A trapped particle with a non-parabolic dispersion

(a) A particle in two dimensions has the energy K + 9r², with ħ = 1 and K = 9p⁶/2 + 9p⁴/2, where p is the size of its momentum. Enclose its lowest level, written 9E₀.
(b) As in (a), with K = 9p⁶/2 + 36p⁴.

Bounds are rounded outwards (lower ones down, upper ones up). Gaps and percentages come from the rounded numbers as printed.

(a) In momentum space the trap acts as the kinetic energy and K as the potential. Renaming p as r and dividing by 9 gives H = −∇² + V. Here V = r⁶/2 + r⁴/2. The ground state has no node, so work among radial states. Here ∇²ψ = ψ″ + ψ′/r, with weight r.

For real W(r), integrating ‖ψ′ + Wψ‖² by parts gives H = A†A + U, with A = d/dr + W and U = V + div W − W², where div W = W′ + W/r (it is enough to treat ψ that vanish near r = 0). As A†A ≥ 0, E₀ ≥ inf U, and a number lies under U if the difference can be written with no negative term.

With W = ar, U = r⁶/2 + r⁴/2 − a²r² + 2a, and inf U is largest near a = 1.29. For W = 3r/2,
  div W = 3 and W² = 9r²/4
  U = r⁶/2 + r⁴/2 − 9r²/4 + 3
  U − 69/40 = r⁶/2 + r⁴/2 − 9r²/4 + 51/40 = (r² − 1)²(r²/2 + 7/8) + (5/8)(r² − 4/5)² ≥ 0
so E₀ ≥ 69/40 = 1.725.

With W = br³ + ar, U = (1/2 − b²)r⁶ + (1/2 − 2ab)r⁴ + (4b − a²)r² + 2a, and inf U is largest near a = 1.22 and b = 0.467. For W = 9r³/20 + 49r/40,
  div W = 9r²/5 + 49/20 and W² = 81r⁶/400 + 441r⁴/400 + 2401r²/1600
  U = 119r⁶/400 − 241r⁴/400 + 479r²/1600 + 49/20
  U − 61/25 = (119/400)r²(r² − 21/20)² + (89/4000)(r² − 2/3)² + 503r²/480000 + 1/9000 ≥ 0
so E₀ ≥ 61/25 = 2.44.

Upper bound. The mean energy of any trial state is at least E₀. The state ψ = e^(−ar²/2) has ⟨rⁿ⁺²⟩/⟨rⁿ⟩ = (n + 2)/(2a), and kinetic energy a. So ⟨H⟩ = a + 3/a³ + 1/a², which has a minimum near a = 1.89, and a = 2 gives E₀ ≤ 2 + 3/8 + 1/4 = 21/8 = 2.625.

A more flexible state does better. Take ψ = (1 + 5r²/4)φ with φ = e^(−3r²/2), so that ψ′/φ = −15r³/4 − r/2. Averaging over the normalized φ², ⟨rⁿ⁺²⟩/⟨rⁿ⟩ = (n + 2)/6, so ⟨r²⟩ = 1/3, ⟨r⁴⟩ = 2/9, ⟨r⁶⟩ = 2/9, ⟨r⁸⟩ = 8/27 and ⟨r¹⁰⟩ = 40/81. Then
  norm = ⟨25r⁴/16 + 5r²/2 + 1⟩ = 25/72 + 5/6 + 1 = 157/72
  kinetic = ⟨225r⁶/16 + 15r⁴/4 + r²/4⟩ = 25/8 + 5/6 + 1/12 = 97/24
  potential = ⟨25r¹⁰/32 + 65r⁸/32 + 7r⁶/4 + r⁴/2⟩ = 125/324 + 65/108 + 7/18 + 1/9 = 241/162
and E₀ ≤ (97/24 + 241/162)/(157/72) = 3583/1413 < 2.536.

So 2.440 ≤ E₀ ≤ 2.536, a gap of 3.8% of the zero-point energy. Numerically (uncertified) E₀ ≈ 2.5170. On the same scale the lower bounds 1.725 and 2.440 miss it by 31% and 3.1%, and the upper bounds 2.625 and 2.536 by 4.3% and 0.75%.

(b) Here V = r⁶/2 + 4r⁴.

With W = ar, U = r⁶/2 + 4r⁴ − a²r² + 2a, and inf U is largest near a = 2.06. For W = 2r,
  div W = 4 and W² = 4r²
  U = r⁶/2 + 4r⁴ − 4r² + 4
  U − 3 = r⁶/2 + 4r⁴ − 4r² + 1 = 4(r² − 1/2)² + r⁶/2 ≥ 0
so E₀ ≥ 3.

With W = br³ + ar, U = (1/2 − b²)r⁶ + (4 − 2ab)r⁴ + (4b − a²)r² + 2a, and inf U is largest near a = 1.97 and b = 0.707. For W = 7r³/10 + 2r,
  div W = 14r²/5 + 4 and W² = 49r⁶/100 + 14r⁴/5 + 4r²
  U = r⁶/100 + 6r⁴/5 − 6r²/5 + 4
  U − 37/10 = r⁶/100 + 6r⁴/5 − 6r²/5 + 3/10 = (6/5)(r² − 1/2)² + r⁶/100 ≥ 0
so E₀ ≥ 37/10 = 3.7.

Upper bound. The state ψ = e^(−ar²/2) has ⟨rⁿ⁺²⟩/⟨rⁿ⟩ = (n + 2)/(2a), and kinetic energy a. So ⟨H⟩ = a + 3/a³ + 8/a², which has a minimum near a = 2.68, and a = 5/2 gives E₀ ≤ 5/2 + 24/125 + 32/25 = 993/250 = 3.972.

A more flexible state does better. Take ψ = (1 + 6r²/5)φ with φ = e^(−2r²), so that ψ′/φ = −24r³/5 − 8r/5. Averaging over the normalized φ², ⟨rⁿ⁺²⟩/⟨rⁿ⟩ = (n + 2)/8, so ⟨r²⟩ = 1/4, ⟨r⁴⟩ = 1/8, ⟨r⁶⟩ = 3/32, ⟨r⁸⟩ = 3/32 and ⟨r¹⁰⟩ = 15/128. Then
  norm = ⟨36r⁴/25 + 12r²/5 + 1⟩ = 9/50 + 3/5 + 1 = 89/50
  kinetic = ⟨576r⁶/25 + 384r⁴/25 + 64r²/25⟩ = 54/25 + 48/25 + 16/25 = 118/25
  potential = ⟨18r¹⁰/25 + 174r⁸/25 + 101r⁶/10 + 4r⁴⟩ = 27/320 + 261/400 + 303/320 + 1/2 = 1747/800
and E₀ ≤ (118/25 + 1747/800)/(89/50) = 5523/1424 < 3.879.

So 3.700 ≤ E₀ ≤ 3.879, a gap of 4.6% of the zero-point energy. Numerically (uncertified) E₀ ≈ 3.8720. On the same scale the lower bounds 3.000 and 3.700 miss it by 23% and 4.4%, and the upper bounds 3.972 and 3.879 by 2.6% and 0.18%.